Onsager's bound for 150 ions in an anisotropic harmonic trap

150 classical point ions move in three dimensions, each of charge q = 1. A pair at distance r has the energy qq′/r, and the trap gives each particle (x² + y² + 4z²)/2. Enclose the lowest energy E₀.

Bounds are rounded outwards (lower ones down, upper ones up), and the balanced spring constants down. Gaps come from the printed bounds.

Onsager's idea is to smear each charge over a ball of radius a. By Newton's theorem that can only lower the repulsions, and it adds the self-energy 3q²/(5a). The result is a charged fluid, whose energy is convex in its density, so it can't lie below the fluid's equilibrium.

The fluid. A uniform ellipsoid with charge Q = 150 cancels the trap if its semi-axes have the product 3Q/6 = 75 and its depolarizing factors are 1/6, 1/6 and 2/3. The semi-axes X, Y, Z = 6.34626, 6.34626, 1.86221 balance spring constants of 0.99999, 0.99999, 3.99996, just below the true ones, which keeps the bound valid. Its energy is 0.9Q² R_F(X², Y², Z²) = 20250 × 0.2098239 ≈ 4248.93, with Carlson's elliptic integral.

Smearing also raises a particle's trap energy by (3/5)qa². The two costs are least at a³ = (1/2)q, when the ball has the fluid's density, and then total 0.9q²/a. So a = 0.7937, and with the unrounded a each particle costs 1.13393. Subtracting 170.09 gives E₀ ≥ 4078.84.

The best of 196 numerical descents gives 4078.84 ≤ E₀ ≤ 4081.30. Smearing adds 18.90 to each of its second moments Σqx², which the table compares with the fluid's.
axis | fluid's edge | farthest particle | fluid's moment | crystal's | smeared crystal's
x | 6.35 | 5.67 | 1208 | 1189 | 1208
y | 6.35 | 5.70 | 1208 | 1189 | 1208
z | 1.86 | 1.25 | 104.0 | 85.82 | 104.7

Overlapping balls account for 17.2% of the gap (uncertified, from unrounded values): 560 pairs within 1.59, the closest at 1.26. The rest is the smeared crystal's energy above the fluid's. Relative to the correlation energy, 167.6, by which the crystal undercuts the 4248.93 of the fluid, the gap is 1.5%. Other shapes, each at its best size, do no better:
smearing | lower bound | gap
hollow spheres | 4070.3 | 6.6%
Gaussian clouds | 4073.07 | 4.9%

By the virial theorem the trap holds a third of E₀, so in any ground state its energy is between 1359.61 and 1360.44.